Inner projections for two fermions on a ring, with softened dipolar repulsion

Two spin-polarized fermions on a ring have H = ½(p₁² + p₂²) + V, with V = 5/(1 + r³) along the chord r, for unit radius. E is the lowest level with total angular momentum 0.

Bounds are rounded outwards (lower ones down, upper ones up). Gaps come from the printed numbers.

Write the state as f(r) times the free state with momenta −1 and 1. On f, H = 1 + K + V, and means ⟨…⟩ have the weight r²(4 − r²)^(1/2) on [0, 2]. Here Krᵏ = ¼k(k + 4) rᵏ − k(k + 1) rᵏ⁻², so Kr² = −6 + 3r² and Kr³ = −12r + (21/4)r³. Its levels are 0, 3, 8, … ⟨Krᵏ⟩ = 0 and ⟨r⟩ = μ = (64/15)/π ≈ 1.358122 give ⟨r²⟩ = 2, ⟨r³⟩ = (16/7)μ, ⟨r⁴⟩ = 5, ⟨r⁵⟩ = (128/21)μ, ⟨r⁶⟩ = 14, ⟨r⁷⟩ = (4096/231)μ, ⟨r⁸⟩ = 42 and ⟨r⁹⟩ = (163840/3003)μ.

Schwarz's inequality gives V ≥ |g⟩⟨g|/⟨g²/V⟩ for any g. Choosing g = (K − ε)f makes this weaker repulsion solvable: it lifts as many of K's levels above ε as the quadratic form G = ⟨fg⟩ + ⟨g²/V⟩ has negative directions. Try f = 1, with Kf = 0 and 1/V = (1 + r³)/5:
⟨(1 + r³)f²⟩ = ⟨1 + r³⟩ = 1 + (16/7)μ.
So G ≈ 0.82086ε² − ε, negative from 0 to 1.218. Hence E − 1 ≥ 1.218.

At ε = 1.419, one level must be lifted:
f = 1 + 0.84r² − 0.11r³
g = −6.459 + 1.32r + 1.32804r² − 0.42141r³
⟨fg⟩ ≈ ⟨−6.459 + 1.32r − 4.09752r² + 1.39788r³ + 0.9703536r⁴ − 0.5000688r⁵ + 0.0463551r⁶⟩ ≈ −7.16078
⟨g²/V⟩ ≈ ⟨8.3437362 − 3.410352r − 3.0826441r² + 10.133696r³ − 3.2801184r⁴ − 3.3065039r⁵ + 1.8254773r⁶ + 0.13023357r⁷ − 0.22385973r⁸ + 0.035517278r⁹⟩ ≈ 7.15506.
G ≈ −0.00572 < 0, so E − 1 ≥ 1.419. Bazley's projection on 1, 2, 4, 8 and 16 of K's eigenfunctions gives 1.218, 1.4139, 1.42028, 1.42044311 and 1.420443719.

Building f from the first n of 1, r², r³, …, with Rayleigh–Ritz in the same, encloses E − 1. Gaps are relative to V's shift of this level, about 1.42.
n | lower | upper | gap | time
2 | 1.4139 | 1.4218 | 0.56% | 9 ms
3 | 1.41998 | 1.42053 | 0.039% | 10 ms
4 | 1.42027 | 1.42046 | 0.013% | 10 ms
6 | 1.4204377 | 1.4204440 | 0.00044% | 20 ms
8 | 1.420443676 | 1.420443722 | 3.2×10⁻⁶% | 30 ms
So, with Bazley's lower bound, 2.420443719 ≤ E ≤ 2.420443722.